Consistent marginals for the spin-3/2 Heisenberg bond-alternating chain with biquadratic exchange

Each cell n ∈ ℤ has spins aₙ and bₙ of length 3/2 (ħ = 1), and

H = Σₙ [aₙ·bₙ − 0.5 [bₙ·aₙ₊₁ + (aₙ·bₙ)²] + 0.25 (bₙ·aₙ₊₁)²].

Bound the ground-state energy per cell, e, by requiring a cluster's density matrix to look translation invariant.

Gaps and percentages come from the printed, rounded numbers, unless stated otherwise.

On the consecutive sites a₁, b₁, a₂, b₂, a₃ (written a₁…a₃), sharing each term equally among its copies gives

K = (1/2) (a₁·b₁ + a₂·b₂) − (1/4) [b₁·a₂ + b₂·a₃ + (a₁·b₁)² + (a₂·b₂)²] + (1/8) [(b₁·a₂)² + (b₂·a₃)²],

whose translates add up to H. The lowest sectors of K begin at −8.035 for total spin ½ (20 multiplets), −9.8949 for 3/2 (34) and −8.175 for 5/2 (36). So e ≥ −9.8949 (bounds are verified and rounded outwards). Averaged over translations, the true state has the same reduced density matrix (marginal) on a₁b₁a₂ and a₂b₂a₃, and minimizing ⟨K⟩ under that condition raises the bound to −9.8432. To see what matters, each row below requires one more operator to have the same mean on all its copies in the cluster. Each was picked for its gain and simplicity, from up to 13 tried at that step.

operator | copies' means in the previous optimal density matrix | e ≥ | part of the full gain so far | lost if only this row is dropped (from unrounded values)
(aₙ·bₙ)² | 13.92, 13.56 | −9.8449 | 97% | 3%
(bₙ·aₙ₊₁)³ | 2.51, 2.92 | −9.8443 | 98% | 1%
(aₙ·bₙ)³ | −51.205, −51.217 | −9.8436 | 99% | 1%

The multipliers of these conditions add terms that cancel between translates. Rounded, they give the certificate

K′ = 0.5 a₁·b₁ + 0.5 a₂·b₂ − 0.25 b₁·a₂ − 0.25 b₂·a₃ + 0.38 (a₁·b₁)² − 0.88 (a₂·b₂)² + 0.125 (b₁·a₂)² + 0.125 (b₂·a₃)² + 0.08 (a₁·b₁)³ − 0.08 (a₂·b₂)³.

The multiplier of (bₙ·aₙ₊₁)³ rounds to zero. The lowest sectors of K′ begin at −9.382 for total spin ½, −9.8444 for 3/2 and −9.335 for 5/2. So e ≥ −9.8444. The last row's −9.8436 uses the multipliers before rounding, and the full −9.8432 uses all the conditions, in separate certificates.

Matrix-product states of bond dimension χ give e ≤ −7.931 (χ = 2), −9.801 (χ = 4), −9.816 (χ = 8) and −9.821 (χ = 16 to 32). The best product state found has −5.766, so the correlation energy is about 4.055. The table's three lower bounds impose no condition, equal means for the terms of H, and equal marginals. The gap from the third to −9.821 is given relative to the correlation energy.

best cluster tried of each length | states | no condition | terms of H | marginals | gap | time
a₁b₁a₂ | 64 | −9.963 | −9.963 | −9.963 | 3.5% | 0.2 s
a₁…b₂ | 256 | −9.963 | −9.963 | −9.963 | 3.5% | 0.09 s
a₁…a₃ | 1024 | −9.8949 | −9.8436 | −9.8432 | 0.55% | 0.2 s
b₁…a₄ | 4096 | −9.851 | −9.835 | −9.834 | 0.32% | 0.7 s

Hence −9.834 ≤ e ≤ −9.821. The lower bound comes from the marginals on b₁…a₄, by a separate certificate that is not printed. On b₁…a₄, operators outside H close 7% of the gap left at −9.835.

uncertified mean | optimum on 5 spins | on 6 | trial state
aₙ·bₙ | −3.700 | −3.703 | −3.707
bₙ·aₙ₊₁ | 0.658 | 0.622 | 0.566
(aₙ·bₙ)² | 13.750 | 13.769 | 13.795
(bₙ·aₙ₊₁)² | 4.244 | 4.259 | 4.264
(bₙ·aₙ₊₁)³ | 2.683 | 2.424 | 2.058
(aₙ·bₙ)³ | −51.222 | −51.314 | −51.446

The optimum has entropy 2.00 bits on a₁…a₃ but 2.17 on a₁b₁a₂, a drop that no translation-invariant state can have. On b₁…a₄ the drop is 1.2 bits.

With coefficient g on O = (bₙ·aₙ₊₁)², equal marginals within b₁…a₄ and freshly optimized trial states with χ ≤ 16 give:

g | e ≥ | e ≤ | product state | gap | ⟨O⟩ at the optimum | in the trial state
0.125 | −10.373 | −10.360 | −6.398 | 0.33% | 4.365 | 4.374
0.25 | −9.834 | −9.821 | −5.766 | 0.32% | 4.259 | 4.264
0.375 | −9.308 | −9.294 | −5.142 | 0.34% | 4.157 | 4.158
0.5 | −8.795 | −8.781 | −4.607 | 0.34% | 4.058 | 4.053
0.75 | −7.805 | −7.794 | −3.680 | 0.27% | 3.859 | 3.844